Which types of cubic operator raise the lower bound

Example 1: CoB at 2.55 Å (quintet), in 6-31G

CoB, with its nuclei 2.55 Å apart along z. We keep 12 electrons in 26 localized ROHF/6-31G orbitals of the quintet, and freeze 20 core electrons. Filled in Hartree–Fock: 1 = dxy(Co), 2 = dxz(Co), 3 = dyz(Co), 4 = s(B). Half filled: 5 = dz²(Co), 6 = dx²−y²(Co), 7 = σ(Co–B), 8 = px(B). Empty: 9 = σ*(Co–B), 10 = py(B). Outer (empty, and beyond the valence shells): 11–22 = s, px, py, pz, px′, py′, pz′, dxy, dyz, dz², dxz, dx²−y² on Co; 23–26 = s, px, py, pz on B.

H is the Hamiltonian in these orbitals, defined by its integrals rounded to doubles, and E₀ is its lowest quintet energy, in this finite basis and not the continuum. Energies are in millihartree, measured from the Hartree–Fock energy, rounded to −1405.60255 hartree. Hartree–Fock means the solution that our iterations reach, which need not be the lowest. Bounds are proved, rounding errors included, and other numbers are only computed. The bounds are rounded outwards, and the windows between them come from the printed numbers, as do percentages. A solve can stop short of its optimum, usually by under 0.1 millihartree, so two solves of the same program can differ slightly.

A lower bound L comes from a semidefinite program that writes H − L as a sum of squares, plus terms that vanish at this electron number and spin. The P, Q and G conditions supply the squares O†O in which O is a sum of terms a_p a_q (P), of terms a†_p a†_q (Q), or of terms a†_p a_q and a constant (G). The T2′ condition supplies (C + u)†(C + u) + (C + v)(C + v)†, whose three-body parts cancel. Here C is a sum of cubic terms a†_p a_q a_r, and u and v are sums of single annihilators. We take the state with S_z = S, and use the terms of T2′ that change S_z by ½. The dual program minimizes the energy over one- and two-electron density matrices that give the vanishing terms a zero mean and no allowed square a negative one. No real state need have these relaxed density matrices. A square's mean is a quadratic form in its coefficients, so each condition says that this form's matrix has no negative eigenvalue. To write it, we normal-order the terms with respect to Hartree–Fock, and count distinct products of spin-orbital operators as orthonormal.

An upper bound comes from a trial state, for which we try two or more choices of orbitals and starting point, suggested by a rough solve with T2′, and keep the most promising. Apart from the bound, we compute the state's second-order perturbation correction, from a random sample of its terms if there are too many to sum.

A selected-CI trial state of about 1 million determinants in natural orbitals gives E₀ ≤ −275.9, and second-order perturbation theory would lower its energy by 0.56. P, Q and G give E₀ ≥ −367.2, so the window between the bounds is 91.3 wide.

The whole T2′ matrix has rows for 26³ = 17576 index triples pqr. It gives E₀ ≥ −292.4, a window of 16.5. We now build it up by type, with u and v ranging over all orbitals. We sort the orbitals into classes: f = 1–4 (filled); h = 5–8 (half filled); e = 9–26 (empty). A pattern such as e†fe stands for the terms a†_p a_q a_r with p in e, one of q and r in f and the other in e, and ∗ is any orbital. Each round tries adding each of several patterns, and keeps the one that gains most. We stop after 11 rounds, or sooner if we have 94% of the whole matrix's gain or fewer than three candidates.

Before trying a change, we find the lowest and the fifth-lowest eigenvalue of the enlarged T2′ matrix at the present relaxed density matrices, in thousandths. A negative eigenvalue is a violation, and any above −0.05 is shown as 0.

We consider the patterns with at most one ∗. A round's candidates are those that hold under 45% of all triples and would add something, counting as one any that would add the same triples. If that makes 20 or more, we cut them down to those that would add at least 10% to our triples, or at least 2% of all triples. If there are more than twelve candidates, we make a quick estimate of the lowest eigenvalue with each, and try the seven with the lowest estimates, and four others at random.

Round 1. We try 11 of the 31 candidates.
pattern | new triples | lowest eigenvalue | fifth
f†f∗ | 768 | −46.9 | −18.8
f†hh | 64 | 0 | 0
f†h∗ | 768 | −20.6 | 0
h†f∗ | 768 | −22.5 | −5.2
h†ee | 1296 | 0 | 0
h†e∗ | 2448 | −11.3 | −0.1
e†fe | 2592 | −2.1 | −0.7
∗†fh | 832 | −47.2 | −33.4
∗†fe | 3744 | −15.7 | −2.9
∗†hh | 416 | −0.2 | 0
∗†he | 3744 | −12.6 | −2.8
Gains (here and below, from the unrounded bounds), largest first: f†f∗ 1.6, ∗†fh 1.5, ∗†fe 0.84, ∗†he 0.80, f†h∗ 0.32, h†f∗ 0.30, h†e∗ 0.12, e†fe 0.12, f†hh 0.00, h†ee 0.00, ∗†hh 0.00.
We add f†f∗, which makes 768 triples and gives E₀ ≥ −365.6, a window of 89.7.

Round 2, with f†f∗. We try 11 of the 24 candidates.
pattern | new triples | lowest eigenvalue | fifth
f†h∗ | 640 | −20.0 | −7.2
f†ee | 1296 | −6.3 | −2.0
h†fh | 128 | −81.7 | −8.0
h†f∗ | 768 | −88.9 | −44.7
h†h∗ | 768 | −85.9 | −38.2
e†fh | 576 | −8.9 | −5.3
e†h∗ | 3456 | −42.1 | −21.4
∗†ff | 352 | −8.9 | −1.8
∗†fh | 704 | −88.1 | −20.1
∗†hh | 416 | −37.8 | −11.1
∗†he | 3744 | −37.6 | −21.2
Gains, largest first: e†h∗ 10.6, ∗†he 7.1, h†h∗ 5.7, ∗†fh 5.7, h†f∗ 5.4, h†fh 3.9, ∗†hh 1.9, f†h∗ 0.74, e†fh 0.74, ∗†ff 0.43, f†ee 0.35.
We add e†h∗, which makes 4224 triples and gives E₀ ≥ −355.0, a window of 79.1.

Round 3, with f†f∗ and e†h∗. We try 11 of the 16 candidates.
pattern | new triples | lowest eigenvalue | fifth
f†he | 576 | −7.2 | −3.6
f†h∗ | 640 | −24.4 | −7.4
f†e∗ | 1872 | −20.0 | −6.0
h†f∗ | 768 | −76.5 | −49.6
h†h∗ | 768 | −71.2 | −29.8
h†e∗ | 2448 | −38.1 | −14.8
e†fe | 2592 | −17.7 | −10.1
e†f∗ | 2880 | −18.6 | −13.2
e†ee | 5832 | −13.0 | −6.8
∗†fe | 3168 | −23.5 | −18.0
∗†he | 1152 | −18.5 | −8.6
Gains, largest first: e†f∗ 18.6, h†h∗ 14.7, h†f∗ 11.8, ∗†fe 11.5, e†fe 8.6, h†e∗ 8.0, e†ee 7.2, ∗†he 5.6, f†h∗ 3.2, f†e∗ 3.2, f†he 1.8.
We add e†f∗, which makes 7104 triples and gives E₀ ≥ −336.4, a window of 60.5.

Round 4, with f†f∗, e†h∗ and e†f∗. We try 11 of the 17 candidates.
pattern | new triples | lowest eigenvalue | fifth
f†hh | 64 | −7.4 | −3.7
f†h∗ | 640 | −20.2 | −6.6
h†ff | 64 | −6.7 | −1.9
h†fh | 128 | −62.3 | −16.1
h†fe | 576 | −9.4 | −6.6
h†f∗ | 768 | −69.9 | −45.1
h†hh | 64 | −16.2 | −7.6
h†h∗ | 768 | −63.1 | −25.5
h†e∗ | 2448 | −30.0 | −12.6
∗†hh | 128 | −17.5 | −8.4
∗†he | 1152 | −18.2 | −7.7
Gains, largest first: h†h∗ 19.4, h†f∗ 16.8, h†e∗ 10.6, h†fh 10.4, ∗†he 7.3, ∗†hh 6.8, h†hh 5.1, f†h∗ 4.9, h†fe 3.7, f†hh 1.9, h†ff 1.7.
We add h†h∗, which makes 7872 triples and gives E₀ ≥ −316.9, a window of 41.0.

Round 5, with f†f∗, e†h∗, e†f∗ and h†h∗.
pattern | new triples | lowest eigenvalue | fifth
f†hh | 64 | −11.3 | −2.1
f†he | 576 | −7.6 | −2.1
f†h∗ | 640 | −17.0 | −8.5
f†ee | 1296 | −6.2 | −1.8
f†e∗ | 1872 | −15.7 | −3.7
h†ff | 64 | −8.9 | −2.4
h†fe | 576 | −5.7 | −3.1
h†f∗ | 640 | −10.6 | −5.8
h†ee | 1296 | −10.8 | −1.8
h†e∗ | 1872 | −17.2 | −5.9
e†ee | 5832 | −14.9 | −6.7
Gains, largest first: e†ee 7.2, h†f∗ 6.6, f†h∗ 6.5, h†e∗ 5.7, f†e∗ 4.5, h†fe 3.6, f†hh 3.5, f†he 2.9, h†ff 2.9, h†ee 2.0, f†ee 1.5.
We add e†ee, which makes 13704 triples and gives E₀ ≥ −309.7, a window of 33.8.

Round 6, with f†f∗, e†h∗, e†f∗, h†h∗ and e†ee.
pattern | new triples | lowest eigenvalue | fifth
f†hh | 64 | −11.3 | −1.9
f†he | 576 | −5.8 | −1.5
f†h∗ | 640 | −14.6 | −6.5
f†ee | 1296 | −4.3 | −0.7
f†e∗ | 1872 | −12.9 | −2.6
h†ff | 64 | −7.7 | −2.5
h†fe | 576 | −5.0 | −2.7
h†f∗ | 640 | −9.4 | −5.2
h†ee | 1296 | −5.4 | −1.0
h†e∗ | 1872 | −10.5 | −4.7
Gains, largest first: h†f∗ 6.8, f†h∗ 6.4, h†e∗ 5.6, f†e∗ 4.2, h†fe 3.8, f†hh 3.5, h†ff 3.2, f†he 2.7, h†ee 1.7, f†ee 1.4.
We add h†f∗, which makes 14344 triples and gives E₀ ≥ −302.9, a window of 27.0.

Round 7, with f†f∗, e†h∗, e†f∗, h†h∗, e†ee and h†f∗.
pattern | new triples | lowest eigenvalue | fifth
f†hh | 64 | −3.6 | −1.9
f†he | 576 | −3.2 | −1.3
f†h∗ | 640 | −8.6 | −3.6
f†ee | 1296 | −4.4 | −0.6
f†e∗ | 1872 | −7.4 | −2.4
h†ee | 1296 | −5.7 | −1.0
Gains, largest first: f†h∗ 5.2, f†e∗ 3.9, f†hh 2.8, f†he 2.5, h†ee 1.7, f†ee 1.3.
We add f†h∗, which makes 14984 triples and gives E₀ ≥ −297.7, a window of 21.8.

So 85% of the triples gain 69.5 of the possible 74.8, or 93%.

Example 2: CuB at 2.10 Å (triplet), in 6-31G

The definitions and methods carry over from above, with every symbol now referring to this example.

CuB, with its nuclei 2.10 Å apart along z. We keep 14 electrons in 26 localized ROHF/6-31G orbitals of the triplet, and freeze 20 core electrons. Filled in Hartree–Fock: 1 = dxz(Cu), 2 = dyz(Cu), 3 = dxy(Cu), 4 = dx²−y²(Cu), 5 = dz²(Cu), 6 = σ(Cu–B). Half filled: 7 = σ′(Cu–B), 8 = px(B). Empty: 9 = σ*(Cu–B), 10 = py(B). Outer (empty, and beyond the valence shells): 11–22 = s, px, py, pz, px′, py′, pz′, dxy, dyz, dz², dxz, dx²−y² on Cu; 23–26 = s, px, py, pz on B.

H is the Hamiltonian in these orbitals, defined by its integrals rounded to doubles, and E₀ is its lowest triplet energy, in this finite basis and not the continuum. Energies are in millihartree, measured from the Hartree–Fock energy, rounded to −1663.12892 hartree.

A selected-CI trial state of about 2 million determinants in localized orbitals gives E₀ ≤ −268.1, and second-order perturbation theory would lower its energy by 1.3. P, Q and G give E₀ ≥ −350.4, so the window between the bounds is 82.3 wide.

The whole T2′ matrix has rows for 26³ = 17576 index triples pqr. It gives E₀ ≥ −282.9, a window of 14.8. We now build it up by type, with u and v ranging over all orbitals. We sort the orbitals into classes: n = 1–5 (filled, on one atom); f = 6 (other filled); h = 7, 8 (half filled); e = 9–26 (empty). A pattern such as e†ne stands for the terms a†_p a_q a_r with p in e, one of q and r in n and the other in e, and ∗ is any orbital. Each round tries adding each of several patterns, and keeps the one that gains most per new triple.

We consider the patterns with at most one ∗. If there are more than twelve candidates, we make a quick estimate of the lowest eigenvalue with each, and try the seven with the lowest ratio of that to (new triples)^0.6, and four others at random.

Round 1. We try 11 of the 64 candidates.
pattern | new triples | lowest eigenvalue | fifth
n†nn | 125 | 0 | 0
n†n∗ | 1175 | −2.8 | 0
f†nf | 10 | 0 | 0
f†h∗ | 100 | −3.4 | 0
e†nn | 450 | −1.5 | −1.1
e†hh | 72 | 0 | 0
e†h∗ | 1800 | −4.5 | −1.1
∗†nn | 650 | −1.7 | −1.5
∗†ne | 4680 | −5.4 | −3.1
∗†fe | 936 | −3.6 | 0
∗†he | 1872 | −3.5 | −0.3
Gains (here and below, from the unrounded bounds), largest first: ∗†nn 5.7, ∗†ne 3.6, e†nn 2.3, e†h∗ 0.41, n†n∗ 0.08, ∗†fe 0.02, f†h∗ 0.01, ∗†he 0.01, n†nn 0.00, f†nf 0.00, e†hh 0.00.
We add ∗†nn, which makes 650 triples and gives E₀ ≥ −344.6, a window of 76.5.

Round 2, with ∗†nn. We try 11 of the 41 candidates.
pattern | new triples | lowest eigenvalue | fifth
n†nh | 100 | −1.9 | −1.1
n†he | 360 | −0.1 | 0
f†ne | 180 | −0.1 | −0.1
f†he | 72 | −0.1 | 0
f†h∗ | 100 | −3.6 | −0.1
e†fh | 72 | −1.0 | −0.7
e†f∗ | 918 | −6.3 | −3.0
e†h∗ | 1800 | −9.5 | −4.9
∗†nh | 520 | −3.5 | −2.0
∗†fh | 104 | −2.9 | −0.9
∗†fe | 936 | −4.3 | −2.8
Gains, largest first: e†h∗ 4.2, e†f∗ 3.6, ∗†fe 3.6, ∗†nh 2.9, n†nh 1.4, ∗†fh 0.81, e†fh 0.51, f†h∗ 0.27, f†ne 0.20, n†he 0.10, f†he 0.04.
We add n†nh, which makes 750 triples and gives E₀ ≥ −343.2, a window of 75.1.

Round 3, with ∗†nn and n†nh. We try 11 of the 36 candidates.
pattern | new triples | lowest eigenvalue | fifth
n†f∗ | 255 | −2.1 | −1.5
n†e∗ | 3060 | −6.5 | −1.6
f†n∗ | 210 | −1.2 | −0.2
f†h∗ | 100 | −5.7 | −0.4
h†f∗ | 102 | −3.9 | −0.7
h†h∗ | 200 | −3.1 | −1.4
e†f∗ | 918 | −11.1 | −3.3
e†h∗ | 1800 | −12.7 | −7.5
e†ee | 5832 | −7.4 | −4.1
∗†fh | 104 | −5.9 | −1.1
∗†fe | 936 | −6.7 | −3.3
Gains, largest first: e†ee 6.8, e†h∗ 5.0, ∗†fe 4.1, e†f∗ 4.0, n†e∗ 3.9, n†f∗ 1.8, ∗†fh 1.0, h†h∗ 0.78, h†f∗ 0.61, f†n∗ 0.38, f†h∗ 0.29.
We add ∗†fh, which makes 854 triples and gives E₀ ≥ −342.2, a window of 74.1.

Round 4, with ∗†nn, n†nh and ∗†fh. We try 11 of the 35 candidates.
pattern | new triples | lowest eigenvalue | fifth
n†e∗ | 3060 | −12.6 | −5.2
f†ne | 180 | −1.5 | −0.6
f†n∗ | 210 | −6.5 | −2.9
f†h∗ | 96 | −12.6 | −3.1
f†e∗ | 612 | −19.0 | −6.8
h†f∗ | 94 | −6.4 | −1.6
h†h∗ | 192 | −6.8 | −3.2
e†fe | 648 | −7.1 | −2.3
e†ee | 5832 | −9.3 | −4.5
∗†fe | 936 | −15.2 | −7.2
∗†hh | 104 | −9.9 | −5.7
Gains, largest first: e†ee 7.6, n†e∗ 4.9, ∗†fe 4.9, f†e∗ 3.0, e†fe 1.7, ∗†hh 1.1, h†h∗ 1.0, h†f∗ 0.77, f†h∗ 0.49, f†n∗ 0.48, f†ne 0.27.
We add ∗†hh, which makes 958 triples and gives E₀ ≥ −341.1, a window of 73.0.

Round 5, with ∗†nn, n†nh, ∗†fh and ∗†hh. We try 11 of the 31 candidates.
pattern | new triples | lowest eigenvalue | fifth
n†ne | 900 | −11.5 | −3.8
f†ne | 180 | −1.9 | −0.9
f†n∗ | 210 | −7.1 | −3.5
f†ee | 324 | −15.5 | −0.8
f†e∗ | 612 | −25.5 | −7.8
h†h∗ | 184 | −6.1 | −2.5
e†nh | 360 | −5.3 | −3.0
∗†nf | 260 | −7.4 | −3.6
∗†nh | 420 | −10.4 | −3.9
∗†fe | 936 | −14.9 | −10.5
∗†he | 1872 | −23.7 | −14.4
Gains, largest first: ∗†he 6.9, ∗†fe 6.0, f†e∗ 4.5, n†ne 4.0, ∗†nf 3.5, ∗†nh 2.7, e†nh 1.9, h†h∗ 1.1, f†ee 0.81, f†n∗ 0.67, f†ne 0.34.
We add ∗†nf, which makes 1218 triples and gives E₀ ≥ −337.6, a window of 69.5.

Round 6, with ∗†nn, n†nh, ∗†fh, ∗†hh and ∗†nf. We try 11 of the 28 candidates.
pattern | new triples | lowest eigenvalue | fifth
n†ne | 900 | −11.4 | −3.2
n†he | 360 | −2.1 | −0.5
f†ne | 180 | −4.5 | −0.8
f†n∗ | 200 | −8.8 | −2.3
f†ee | 324 | −17.6 | −0.6
f†e∗ | 612 | −25.2 | −9.7
h†he | 144 | −8.1 | −1.7
h†h∗ | 184 | −9.1 | −2.7
h†e∗ | 1224 | −25.0 | −10.1
e†ne | 3240 | −10.6 | −6.3
∗†nh | 420 | −12.1 | −5.2
Gains, largest first: e†ne 8.1, n†ne 4.5, f†e∗ 4.4, h†e∗ 4.1, ∗†nh 4.0, h†h∗ 1.7, f†ee 1.4, h†he 1.1, f†n∗ 0.67, f†ne 0.43, n†he 0.25.
We add ∗†nh, which makes 1638 triples and gives E₀ ≥ −333.7, a window of 65.6.

Round 7, with ∗†nn, n†nh, ∗†fh, ∗†hh, ∗†nf and ∗†nh. We try 11 of the 20 candidates.
pattern | new triples | lowest eigenvalue | fifth
n†ne | 900 | −10.7 | −3.4
n†fe | 180 | −2.9 | −0.8
f†ne | 180 | −8.7 | −1.3
f†ee | 324 | −16.6 | −0.5
f†e∗ | 612 | −24.5 | −10.9
h†e∗ | 1224 | −23.3 | −9.5
e†fe | 648 | −8.9 | −6.4
e†f∗ | 666 | −14.3 | −7.6
e†ee | 5832 | −12.3 | −8.8
∗†fe | 936 | −13.7 | −11.2
∗†he | 1872 | −27.8 | −16.5
Gains, largest first: ∗†he 10.0, e†ee 9.6, ∗†fe 6.9, e†f∗ 5.4, n†ne 4.9, f†e∗ 4.5, h†e∗ 4.3, e†fe 3.7, f†ee 1.5, n†fe 0.36, f†ne 0.36.
We add e†f∗, which makes 2304 triples and gives E₀ ≥ −328.2, a window of 60.1.

Round 8, with ∗†nn, n†nh, ∗†fh, ∗†hh, ∗†nf, ∗†nh and e†f∗. We try 11 of the 15 candidates.
pattern | new triples | lowest eigenvalue | fifth
n†e∗ | 3060 | −12.6 | −8.3
f†ee | 324 | −17.4 | −0.9
f†e∗ | 612 | −24.1 | −10.6
h†ne | 360 | −6.5 | −2.5
h†ee | 648 | −6.8 | −1.3
h†e∗ | 1224 | −21.7 | −8.4
e†he | 1296 | −15.0 | −9.7
e†ee | 5832 | −13.2 | −8.3
∗†ne | 4680 | −18.6 | −12.9
∗†fe | 288 | −8.0 | −5.5
∗†he | 1872 | −24.0 | −16.8
Gains, largest first: ∗†ne 17.1, ∗†he 12.1, e†ee 9.7, n†e∗ 8.4, e†he 7.2, h†e∗ 6.1, f†e∗ 5.1, ∗†fe 3.0, f†ee 1.8, h†ne 1.3, h†ee 1.2.
We add ∗†fe, which makes 2592 triples and gives E₀ ≥ −325.3, a window of 57.2.

Round 9, with ∗†nn, n†nh, ∗†fh, ∗†hh, ∗†nf, ∗†nh, e†f∗ and ∗†fe. We try 11 of the 14 candidates.
pattern | new triples | lowest eigenvalue | fifth
n†ne | 900 | −10.4 | −2.9
n†ee | 1620 | −2.5 | −1.0
f†ee | 324 | −13.1 | −2.1
f†e∗ | 576 | −18.6 | −6.2
h†ne | 360 | −7.4 | −2.6
h†ee | 648 | −7.5 | −1.7
h†e∗ | 1152 | −15.6 | −7.1
e†ne | 3240 | −9.9 | −7.1
e†he | 1296 | −16.1 | −9.7
e†ee | 5832 | −14.0 | −8.3
∗†he | 1872 | −20.8 | −16.4
Gains, largest first: ∗†he 12.1, e†ee 9.8, e†ne 9.0, e†he 7.4, n†ne 5.6, h†e∗ 4.9, f†e∗ 3.4, f†ee 1.5, h†ne 1.5, h†ee 1.3, n†ee 0.52.
We add ∗†he, which makes 4464 triples and gives E₀ ≥ −313.2, a window of 45.1.

Round 10, with ∗†nn, n†nh, ∗†fh, ∗†hh, ∗†nf, ∗†nh, e†f∗, ∗†fe and ∗†he. We try 11 of the 16 candidates.
pattern | new triples | lowest eigenvalue | fifth
n†ne | 900 | −7.7 | −3.7
n†ff | 5 | −0.1 | −0.1
n†ee | 1620 | −6.0 | −1.1
f†ne | 180 | −4.1 | −1.3
f†ee | 324 | −15.4 | −0.8
f†e∗ | 504 | −16.3 | −2.5
h†ne | 360 | −6.9 | −2.1
h†ff | 2 | −3.5 | 0
h†ee | 648 | −3.8 | −0.7
∗†ne | 4680 | −21.2 | −11.1
∗†ff | 8 | −3.5 | −0.2
Gains, largest first: ∗†ne 17.7, n†ne 5.7, f†e∗ 2.7, f†ee 2.1, h†ne 1.5, h†ee 1.2, n†ee 1.0, f†ne 0.69, ∗†ff 0.47, h†ff 0.38, n†ff 0.06.
We add h†ff, which makes 4466 triples and gives E₀ ≥ −312.8, a window of 44.7.

Round 11, with ∗†nn, n†nh, ∗†fh, ∗†hh, ∗†nf, ∗†nh, e†f∗, ∗†fe, ∗†he and h†ff. We try 11 of the 15 candidates.
pattern | new triples | lowest eigenvalue | fifth
n†ne | 900 | −7.7 | −3.5
n†e∗ | 2520 | −10.2 | −6.3
f†ne | 180 | −4.0 | −1.2
f†ee | 324 | −14.7 | −0.8
f†e∗ | 504 | −15.6 | −2.4
h†ne | 360 | −6.9 | −2.2
h†ee | 648 | −3.6 | −0.6
h†e∗ | 1008 | −7.4 | −3.7
e†ee | 5832 | −11.5 | −5.7
∗†ne | 4680 | −21.1 | −11.0
∗†ff | 6 | −0.2 | −0.1
Gains, largest first: ∗†ne 17.8, e†ee 9.9, n†e∗ 7.4, n†ne 5.7, h†e∗ 2.8, f†e∗ 2.7, f†ee 2.1, h†ne 1.5, h†ee 1.3, f†ne 0.70, ∗†ff 0.11.
We add ∗†ff, which makes 4472 triples and gives E₀ ≥ −312.7, a window of 44.6.

So 25% of the triples gain 37.7 of the possible 67.5, or 56%.

Example 3: NiB at 1.84 Å (doublet), in 6-31G*

The definitions and methods carry over from above, with every symbol now referring to this example.

NiB, with its nuclei 1.84 Å apart along z. We keep 13 electrons in 38 localized ROHF/6-31G* orbitals of the doublet, and freeze 20 core electrons. Filled in Hartree–Fock: 1 = dx²−y²(Ni), 2 = dyz(Ni), 3 = dxz(Ni), 4 = sd(Ni), 5 = σ(Ni–B), 6 = s(B). Half filled: 7 = dxy(Ni). Empty: 8 = σ*(Ni–B), 9 = px(B), 10 = py(B). Outer (empty, and beyond the valence shells): 11–29 = s, px, py, pz, px′, py′, pz′, dxy, dyz, dz², dxz, dx²−y², f−3, f−2, f−1, f+0, f+1, f+2, f+3 on Ni; 30–38 = s, px, py, pz, dxy, dyz, dz², dxz, dx²−y² on B.

H is the Hamiltonian in these orbitals, defined by its integrals rounded to doubles, and E₀ is its lowest doublet energy, in this finite basis and not the continuum. Energies are in millihartree, measured from the Hartree–Fock energy, rounded to −1531.04679 hartree.

A selected-CI trial state of about 2 million determinants in localized orbitals gives E₀ ≤ −384.7, and second-order perturbation theory would lower its energy by 7.3. P, Q and G give E₀ ≥ −509.5, so the window between the bounds is 124.8 wide.

The whole T2′ matrix has rows for 38³ = 54872 index triples pqr. It gives E₀ ≥ −410.6, a window of 25.9. We now build it up by type, with u and v ranging over all orbitals. We sort the orbitals into classes: f = 1–6 (filled); h = 7 (half filled); e = 8–38 (empty). A pattern such as e†fe stands for the terms a†_p a_q a_r with p in e, one of q and r in f and the other in e. Each round tries adding each of several patterns, and keeps the one that gains most.

We consider the patterns with a class for every index. If there are more than twelve candidates, we make a quick estimate of the lowest eigenvalue with each, and try the seven with the lowest estimates, and four others at random.

Round 1. We try 11 of the 17 candidates.
pattern | new triples | lowest eigenvalue | fifth
f†ff | 216 | −11.4 | −4.7
f†fh | 72 | −1.2 | 0
f†fe | 2232 | −10.4 | −5.1
f†hh | 6 | 0 | 0
f†ee | 5766 | −30.4 | 0
h†ff | 36 | 0 | 0
h†fh | 12 | 0 | 0
e†ff | 1116 | −14.4 | −2.3
e†fe | 11532 | −6.9 | −3.5
e†hh | 31 | 0 | 0
e†he | 1922 | −0.6 | −0.2
Gains (here and below, from the unrounded bounds), largest first: e†fe 3.1, e†ff 2.1, f†ee 2.0, f†fe 0.20, f†ff 0.10, f†fh 0.00, f†hh 0.00, h†ff 0.00, h†fh 0.00, e†hh 0.00, e†he 0.00.
We add e†fe, which makes 11532 triples and gives E₀ ≥ −506.4, a window of 121.7.

Round 2, with e†fe. We try 11 of the 16 candidates.
pattern | new triples | lowest eigenvalue | fifth
f†ff | 216 | −20.0 | −10.5
f†fh | 72 | −3.0 | −0.3
f†fe | 2232 | −22.4 | −16.8
f†hh | 6 | 0 | 0
f†he | 372 | −2.7 | −0.9
f†ee | 5766 | −34.9 | −2.7
h†ff | 36 | −0.9 | 0
h†hh | 1 | 0 | 0
h†he | 62 | −0.6 | −0.1
e†ff | 1116 | −33.8 | −8.9
e†fh | 372 | −1.9 | −0.6
Gains, largest first: e†ff 12.6, f†ee 7.8, f†fe 7.2, f†ff 3.5, e†fh 0.41, f†he 0.29, f†fh 0.13, h†he 0.09, h†ff 0.06, f†hh 0.00, h†hh 0.00.
We add e†ff, which makes 12648 triples and gives E₀ ≥ −493.8, a window of 109.1.

Round 3, with e†fe and e†ff. We try 11 of the 15 candidates.
pattern | new triples | lowest eigenvalue | fifth
f†ff | 216 | −31.0 | −13.1
f†fh | 72 | −6.2 | −2.8
f†fe | 2232 | −31.7 | −25.0
f†he | 372 | −3.8 | −2.0
f†ee | 5766 | −36.2 | −2.4
h†ff | 36 | −7.6 | −0.4
h†fh | 12 | −2.6 | −0.4
h†hh | 1 | 0 | 0
h†he | 62 | −1.2 | −0.3
e†fh | 372 | −5.0 | −3.6
e†hh | 31 | −0.6 | −0.2
Gains, largest first: e†fh 12.3, f†fe 11.6, f†ff 11.0, f†ee 8.4, f†he 0.81, h†ff 0.56, f†fh 0.53, e†hh 0.32, h†he 0.28, h†fh 0.25, h†hh 0.00.
We add e†fh, which makes 13020 triples and gives E₀ ≥ −481.5, a window of 96.8.

Round 4, with e†fe, e†ff and e†fh. We try 11 of the 14 candidates.
pattern | new triples | lowest eigenvalue | fifth
f†ff | 216 | −31.7 | −13.8
f†fh | 72 | −7.5 | −3.2
f†fe | 2232 | −30.2 | −24.9
f†hh | 6 | −0.1 | −0.1
f†he | 372 | −4.1 | −1.6
f†ee | 5766 | −36.4 | −2.3
h†ff | 36 | −7.3 | −1.7
h†fh | 12 | −3.3 | −0.6
h†hh | 1 | −0.1 | 0
h†he | 62 | −1.2 | −0.4
e†hh | 31 | −1.9 | −0.5
Gains, largest first: f†fe 14.1, f†ff 14.1, f†ee 8.5, e†hh 3.8, h†ff 1.0, f†fh 0.85, f†he 0.84, h†fh 0.35, h†he 0.31, f†hh 0.08, h†hh 0.04.
We add f†fe, which makes 15252 triples and gives E₀ ≥ −467.4, a window of 82.7.

Round 5, with e†fe, e†ff, e†fh and f†fe. We try 11 of the 13 candidates.
pattern | new triples | lowest eigenvalue | fifth
f†ff | 216 | −20.7 | −12.9
f†fh | 72 | −15.4 | −3.7
f†he | 372 | −8.3 | −5.1
f†ee | 5766 | −46.0 | −5.7
h†ff | 36 | −8.2 | −1.9
h†fh | 12 | −2.7 | −1.0
h†fe | 372 | −4.8 | −2.6
h†hh | 1 | −0.1 | 0
h†he | 62 | −4.5 | −3.3
e†hh | 31 | −1.9 | −0.5
e†he | 1922 | −2.3 | −1.9
Gains, largest first: f†ff 14.1, f†ee 7.6, e†hh 4.0, e†he 3.6, f†he 1.6, h†fe 1.4, h†he 1.4, f†fh 1.2, h†ff 1.1, h†fh 0.60, h†hh 0.04.
We add f†ff, which makes 15468 triples and gives E₀ ≥ −453.2, a window of 68.5.

Round 6, with e†fe, e†ff, e†fh, f†fe and f†ff.
pattern | new triples | lowest eigenvalue | fifth
f†fh | 72 | −11.4 | −4.7
f†hh | 6 | −0.1 | −0.1
f†he | 372 | −10.4 | −4.1
f†ee | 5766 | −30.1 | −5.4
h†ff | 36 | −6.7 | −1.7
h†fh | 12 | −3.2 | −0.6
h†fe | 372 | −4.1 | −2.9
h†hh | 1 | −0.1 | 0
h†he | 62 | −3.6 | −2.7
h†ee | 961 | −0.2 | −0.1
e†hh | 31 | −1.9 | −0.5
e†he | 1922 | −2.3 | −1.9
Gains, largest first: f†ee 7.8, e†he 3.8, e†hh 3.7, f†fh 2.3, h†ff 2.1, f†he 2.0, h†fe 1.8, h†he 1.3, h†fh 0.69, h†ee 0.24, f†hh 0.11, h†hh 0.04.
We add f†ee, which makes 21234 triples and gives E₀ ≥ −445.4, a window of 60.7.

Round 7, with e†fe, e†ff, e†fh, f†fe, f†ff and f†ee.
pattern | new triples | lowest eigenvalue | fifth
f†fh | 72 | −12.6 | −5.0
f†hh | 6 | −0.2 | −0.1
f†he | 372 | −13.0 | −6.2
h†ff | 36 | −7.0 | −1.8
h†fh | 12 | −2.9 | −0.6
h†fe | 372 | −5.7 | −3.9
h†hh | 1 | −0.2 | 0
h†he | 62 | −4.4 | −2.5
h†ee | 961 | −0.6 | −0.2
e†hh | 31 | −1.9 | −0.5
e†he | 1922 | −2.8 | −1.8
Gains, largest first: e†he 3.9, e†hh 3.7, f†fh 2.6, h†ff 2.1, f†he 2.0, h†fe 1.7, h†he 1.6, h†fh 0.66, h†ee 0.55, f†hh 0.13, h†hh 0.03.
We add e†he, which makes 23156 triples and gives E₀ ≥ −441.5, a window of 56.8.

Round 8, with e†fe, e†ff, e†fh, f†fe, f†ff, f†ee and e†he.
pattern | new triples | lowest eigenvalue | fifth
f†fh | 72 | −20.0 | −8.3
f†hh | 6 | −0.3 | −0.1
f†he | 372 | −12.1 | −5.3
h†ff | 36 | −7.0 | −1.6
h†fh | 12 | −2.9 | −0.6
h†fe | 372 | −4.0 | −2.4
h†hh | 1 | −0.1 | 0
h†he | 62 | −3.5 | −2.4
h†ee | 961 | −0.6 | −0.3
e†hh | 31 | −1.4 | −0.6
Gains, largest first: e†hh 4.6, f†fh 3.2, f†he 2.0, h†ff 2.0, h†he 1.6, h†fe 1.5, h†ee 0.91, h†fh 0.63, f†hh 0.13, h†hh 0.03.
We add e†hh, which makes 23187 triples and gives E₀ ≥ −436.9, a window of 52.2.

Round 9, with e†fe, e†ff, e†fh, f†fe, f†ff, f†ee, e†he and e†hh.
pattern | new triples | lowest eigenvalue | fifth
f†fh | 72 | −20.2 | −8.6
f†hh | 6 | −0.6 | −0.3
f†he | 372 | −12.0 | −5.2
h†ff | 36 | −7.1 | −2.0
h†fh | 12 | −3.1 | −0.8
h†fe | 372 | −3.3 | −2.1
h†hh | 1 | −0.6 | 0
h†he | 62 | −3.8 | −2.4
h†ee | 961 | −0.5 | −0.2
Gains, largest first: f†fh 4.3, f†he 2.3, h†ff 2.3, h†fe 1.6, h†he 1.6, h†fh 0.81, h†ee 0.56, h†hh 0.19, f†hh 0.18.
We add f†fh, which makes 23259 triples and gives E₀ ≥ −432.6, a window of 47.9.

Round 10, with e†fe, e†ff, e†fh, f†fe, f†ff, f†ee, e†he, e†hh and f†fh.
pattern | new triples | lowest eigenvalue | fifth
f†hh | 6 | −1.0 | −0.6
f†he | 372 | −4.9 | −4.5
h†ff | 36 | −7.2 | −2.1
h†fh | 12 | −3.7 | −1.3
h†fe | 372 | −1.8 | −0.9
h†hh | 1 | −0.1 | 0
h†he | 62 | −3.9 | −2.4
h†ee | 961 | −0.5 | −0.3
Gains, largest first: h†ff 3.5, f†he 2.5, h†he 1.9, h†fe 1.4, h†fh 1.1, h†ee 0.69, f†hh 0.38, h†hh 0.01.
We add h†ff, which makes 23295 triples and gives E₀ ≥ −429.2, a window of 44.5.

Round 11, with e†fe, e†ff, e†fh, f†fe, f†ff, f†ee, e†he, e†hh, f†fh and h†ff.
pattern | new triples | lowest eigenvalue | fifth
f†hh | 6 | −1.1 | −0.6
f†he | 372 | −6.5 | −3.2
h†fh | 12 | −3.8 | −1.4
h†fe | 372 | −1.3 | −0.9
h†hh | 1 | −0.1 | −0.1
h†he | 62 | −3.9 | −2.3
h†ee | 961 | −0.5 | −0.3
Gains, largest first: h†he 1.9, f†he 1.8, h†fh 1.2, h†fe 1.2, h†ee 0.66, f†hh 0.45, h†hh 0.01.
We add h†he, which makes 23357 triples and gives E₀ ≥ −427.3, a window of 42.6.

So 43% of the triples gain 82.2 of the possible 98.9, or 83%.